Extended Bose–Hubbard model on the Laves graph at filling 1/3

Each site of the infinite Laves graph (the cubic (10,3)-a net) holds any number of bosons, n = b†b. A site has 3 neighbours.
H = −Σ_⟨ij⟩ K_ij + 3 Σ_⟨ij⟩ n_i n_j + Σ u_i, with K_ij = b_i†b_j + h.c. and u = 15n(n − 1).
Bound e, the lowest energy per site at mean density ⟨n⟩ = 1/3.

Bounds and percentage ranges are rounded outwards (lower ends down, upper ends up), and the tail's coefficients down. Gaps and other percentages come from the printed numbers.

Anderson's bound writes H as a sum of overlapping cluster Hamiltonians h, each at least its lowest level. A chemical potential handles the density: replacing u by v = u + 3n shifts e by 1. Each h conserves N = Σ n, so small N can be diagonalized (levels at or near the minimum are rounded down, to certified floors). For the tail of large N, h is bounded by a sum of one-site floors, since ±K_ij ≤ n_i + n_j, and n_i n_j ≥ 0.
A bond has h = −K₁₂ + 3n₁n₂ + (1/3)(v₁ + v₂). On |1, 1⟩, |2, 0⟩ (symmetrized) it is [5, −2; −2, 12]. For N = 0…2 the lowest levels are 0, −0.0001, 4.469. For whole n the floor is 5n² − 5n ≥ 0 on each end, so h ≥ 0 for all N. So e ≥ −1 + 3/2 × (−0.0001) ≥ −1.001.

For the star of bonds around a site, let h be 0.5u + 0.11n at the centre, plus the mean of 0.5u − 0.71n − 1.5K + 4.5n n_centre over its 3 neighbours. For N = 0…4 the lowest levels are 0, −0.9466, −0.942, −0.939, 2.653. For whole n the floor is 7.5n² − 8.89n ≥ 3n − 4.39 on the centre and 2.5n² − (971/300)n ≥ 3n − 3.7367 on each of 3 tips, so h ≥ 3N − 15.6001, which is at least −0.6001 from N = 5 on. The stars add up to H with u replaced by u − 0.6n, so e ≥ 0.2 − 0.9466 ≥ −0.747.

Trial states bound e from above. The best Gutzwiller product of one-site states that was found has probabilities P(0), P(1), … ≈ 0.852, 0.147, 0.001, <0.001, … with |⟨b⟩| = 0.37 on 4 of 8 sites, and 0.483, 0.516, 0.001, <0.001, … with |⟨b⟩| = 0.54 on 4 of 8 sites. From its unrounded amplitudes, on-site energy 0.028, neighbours' interaction 0.346 and hopping −0.59 give e ≤ −0.216. Products of clusters of 2 sites, holding 1/3 of the bonds, give −0.318. Those of 4 sites, holding 1/2 of the bonds, give −0.381.

In the table, a cluster's bonds first have equal weights within a class, each with its share of its ends. Then each u, n, K_ij and n_i n_j gets its own weight. The chemical potential is optimized for every entry. Sectors up to the listed N are certified one by one, on symmetric states, which hold the lowest level by Perron–Frobenius. A double star is a bond and every bond that touches it. A ball of radius 2 has the sites within two steps of one, and their bonds. Gaps from the reweighted bounds to −0.381 are relative to T = 0.708, the size of the hopping energy in the cluster product.
clusters | sites | N ≤ | states in the largest sector | e ≥ (equal) | e ≥ (reweighted) | gap | seconds
bonds | 2 | 24 | 13 | −1.001 | −1.001 | 88% | 0.09
stars | 4 | 5 | 16 | −0.867 | −0.746 | 52% | 0.07
double stars | 6 | 7 | 154 | −0.762 | −0.661 | 40% | 0.1
balls of radius 2 | 10 | 16 | 78242 | −0.774 | −0.625 | 34% | 30

Once averaged over the lattice's symmetries, a state has the same ⟨n⟩, ⟨u⟩ and ⟨K⟩ throughout each class, and reweighting exploits that. The optimum of the equally weighted balls of radius 2 has these uncertified averages:
part | averages | its best share of the class's u or K
α: 1 site of degree 3 | ⟨n⟩ = 0.11, ⟨u⟩ = 0.006 | 0.36
β: 3 sites of degree 3 | ⟨n⟩ = 0.46, ⟨u⟩ = 0.002 | 0.53
γ: 6 sites of degree 1 | ⟨n⟩ = 0.25, ⟨u⟩ = 0.0004 | 0.11
3 bonds α–β | ⟨K⟩ = 0.27 | 0.74
6 bonds β–γ | ⟨K⟩ = 0.68 | 0.26
After reweighting, ⟨u⟩ = 0.011 on sites and ⟨K⟩ = 0.50 on bonds. Leaving the weights of n, of u or of the bonds unoptimized gives −0.637, −0.629 or −0.698. With all weights free, also making equivalent sites agree on every P(n) up to n = 4 adds nothing visible. At the reweighted optimum (−0.625) the 10-site cluster has N = 3 and 4 with weights 0.67 and 0.33, and P(n) ≈ 0.667, 0.333, <0.001, … on a site of degree 3, against 0.667, 0.332, 0.001, <0.001, … in the cluster product. Thus −0.625 ≤ e ≤ −0.381, and the Gutzwiller bound is too high by 23% to 58% of T.

With the hopping scaled by s, using reweighted double stars:
s | e ≥ | Gutzwiller e ≤ | its largest |⟨b⟩|
1/4 | −0.137 | −0.010 | 0.47
1/2 | −0.292 | −0.043 | 0.49
3/4 | −0.468 | −0.106 | 0.51
5/4 | −0.865 | −0.398 | 0.51
3/2 | −1.078 | −0.592 | 0.51
2 | −1.520 | −0.992 | 0.52
As e is concave in s, the true hopping energy at s = 1 is at least (−1.52 + 0.381)/1 = −1.139 and at most (−0.381 + 0.137)/0.75 < −0.325.